Anharmonic zero-point energy of HNF

In dimensionless normal coordinates q ∈ ℝ³, without rotational and Coriolis terms, model HNF by H = Σωᵢ(pᵢ² + qᵢ²)/2 + V₃ + V₄ + 1.5Σqᵢ⁶, with pᵢ = −i∂ᵢ. In cm⁻¹, ω₁ = 3282 (N–H stretch), ω₂ = 1464 (bend) and ω₃ = 1036 (N–F stretch), and

V₃ = −401q₁³ + 204q₁q₂² − 160q₁q₂q₃ − 36q₂³ − 51q₂²q₃ − 67q₃³,
V₄ = 62q₁⁴ − 146q₁²q₂² + 84q₁²q₂q₃ − 12q₁²q₃² + 8.5q₂⁴ + 10q₂²q₃² + 6.8q₃⁴.

These are the leading terms, rounded, of a fit to B3LYP/def2-TZVPP gradients, and the sextic wall is added by hand. Bound the lowest eigenvalue E. All claims are about this model, not about experiment.

Bounds, including any figure marked "at least", are rounded outwards (lower ones down, upper ones up), and the threshold for t is rounded up. Widths and percentages come from the printed numbers.

The wall is needed. Without it, the potential along q = t(1, 1, 0) is 2373t² − 233t³ − 75.5t⁴, negative beyond t = 4.28, so a wave packet moved out there has arbitrarily low energy.

The harmonic ground state has energy 2891, plus ¾(62 + 8.5 + 6.8) + ¼(−146 − 12 + 10) = 20.975 from V₄ and 8.4375 from the wall. So E ≤ 2920.4125. At second order, V₃'s mean slopes lower this by 499.5²/6564 + 54²/2928 + 126²/2072 = 46.67, and its three-quantum states by 15.95 (12.25 from q₁³). The result, 2857.79, is no bound.

For polynomials Wᵢ(q), ‖(∂ᵢ + Wᵢ)ψ‖² ≥ 0 says that pᵢ² ≥ ∂ᵢWᵢ − Wᵢ². So E ≥ L if the potential plus Σωᵢ(∂ᵢWᵢ − Wᵢ²)/2 − L is a sum of squares. A semidefinite program finds W and a Gram matrix of size 20, which are then made exact and checked. The slack is the distance from L to the best upper bound, 2862.15, relative to the 58.3 by which the harmonic state lies above that.

terms in Wᵢ | coefficients | L | slack | time
linear | 12 | 1776.8 | 1860% | 100 ms
linear, and qᵢ², qᵢ³ | 18 | 2592.3 | 463% | 100 ms
any quadratic (without qᵢ³) | 30 | 2069.8 | 1360% | 100 ms
cubic in qᵢ and one other mode | 48 | 2813.4 | 84% | 100 ms
any cubic | 60 | 2853.0 | 16% | 200 ms

Ritz's method gives E ≤ 2875.68 with up to 2 quanta (10 states), 2862.37 with up to 4 quanta (35 states), 2862.17 with up to 6 quanta (84 states) and 2862.15 with up to 14 quanta (680 states).

The last certificate's largest terms are

W₁ ≈ 0.994q₁ − 0.118q₁² − 0.103 + 0.025q₂² − 0.022q₁q₂²
W₂ ≈ 0.989q₂ + 0.078q₁q₂ − 0.05q₁²q₂ − 0.032q₁q₃ − 0.026
W₃ ≈ 1.004q₃ − 0.08 − 0.062q₃² − 0.036q₁q₂ + 0.022q₁²q₂

To first order, −401q₁³ calls for 3·(−401)/9846 = −0.12 as the coefficient of q₁² in W₁; the optimum has −0.12. The dual program is a relaxation: it minimizes the energy over moments of q that obey just these inequalities. The next table gives the fall in L when one Wᵢ alone is kept linear, and uncertified moments for linear W / cubic W / the best Ritz state.

mode | loss | ⟨q⟩ | ⟨q²⟩ | ⟨q⁴⟩
1 (3282) | 520 | 0.048 / 0.154 / 0.148 | 0.840 / 0.551 / 0.541 | 18.01 / 0.81 / 0.91
2 (1464) | 28 | −0.102 / 0.036 / 0.035 | 1.035 / 0.512 / 0.509 | 19.33 / 0.80 / 0.77
3 (1036) | 38 | 0.139 / 0.117 / 0.114 | 0.885 / 0.516 / 0.510 | 8.12 / 0.80 / 0.78

Of the first row's slack, the second row (one-mode terms) removes 75%, and the fourth (those and pairs of modes) 96%. For this model of HNF, 2853.0 ≤ E ≤ 2862.15, a width of 0.32% of E. The harmonic value 2891 is too high by at least 28, and the second-order one is not excluded. With the wall raised from 1.5, the same methods give [2866, 2881] (width 15) at 4.5 and [2903, 2935] (width 32) at 15.

Gaps and ratios use the printed bounds unless stated. Intermediate decimals and uncertified values are each rounded from full precision, but the second-order result uses the printed terms. The final lower bound is the row 'any cubic', and needs its whole certificate, not just the terms printed.